Proving the ground-state spin of a seven-site cluster with 12 bonds as the repulsion varies

The seven sites have one orbital each, and the 12 bonds are 1–2–3–4–5–6, 1–3, 1–4, 1–6, 2–4, 2–6, 3–6 and 5–7. The Hamiltonian is H = −t Σ hᵢⱼ + U Σ nᵢ↑nᵢ↓, where hᵢⱼ = Σσ (c†ᵢσ cⱼσ + h.c.) hops along a bond. Here t = 1, so energies are in units of t.

E(S) is the finite model's lowest energy with nine electrons and total spin S. Which spin is lowest at each point of 0.25 ≤ U ≤ 1.5?

Lower bounds are rounded down, intervals where the spin is proved are rounded inwards, and those that contain a crossing outwards. Percentages come from the printed intervals.

The one-electron levels are −3.833, −1.132, 0, 0.580, 1 (twice) and 2.385, so nine free electrons leave an open shell, with one in the two orbitals at 1. Values on a grid prove nothing in between, but each E is a minimum of functions linear in U, and so is concave. It therefore lies above the chord through any two lower bounds, between their points, and below the straight line ⟨H(U)⟩ of any one trial state, whose slope is that state's number of doubly occupied sites. The lower bounds below come from verified Cholesky factorizations (the numbers of multiplets are 490 for S = 1/2 and 224 for S = 3/2; 0.4 s in all), and the lines from the lowest state at each point, rounded upwards.

U | E(1/2) ≥ | line above E(1/2) | E(3/2) ≥ | line above E(3/2) | other spins ≥
0.25 | −7.0156 | −7.7635 + 2.9922U | −6.7423 | −7.3474 + 2.421U | −4.4651
0.777 | −5.4791 | −7.6741 + 2.8253U | −5.4794 | −7.3226 + 2.3724U | −3.4111
0.8 | −5.4142 | −7.6668 + 2.816U | −5.4249 | −7.321 + 2.3703U | −3.3651
1 | −4.8720 | −7.2779 + 2.406U | −4.9526 | −7.3053 + 2.3529U | −2.9651
1.5 | −3.6845 | −7.2027 + 2.3455U | −3.7866 | −7.2542 + 2.3119U | −1.9651

The lines above E(3/2) from U = 1 and 1.5 meet at U ≈ 1.24634, at a height of −4.3728. The nearest rival chord, under E(1/2), is at −4.2869 there and clears both ends too, so S = 3/2 on that whole interval. The points were chosen one at a time, each near the middle of a long stretch that was still open. Using every interval's chords and the lines from its two ends, they decide this much:

point added | proved | share of the range left open
0.25 and 1.5 | S = 1/2 on (0.25, 0.68); S = 3/2 on (1.22, 1.5) | 43%
1 | S = 1/2 on (0.25, 0.7); S = 3/2 on (0.85, 1.5) | 12%
0.8 | S = 1/2 on (0.25, 0.774); S = 3/2 on (0.781, 1.5) | 0.56%
0.777 | S = 1/2 on (0.25, 0.7756); S = 3/2 on (0.7768, 1.5) | 0.096%

The doublet and the quartet cross somewhere in 0.7756 ≤ U ≤ 0.7768. At U = 0.777 their lines' slopes are 2.8253 and 2.3724, so raising U favours the quartet.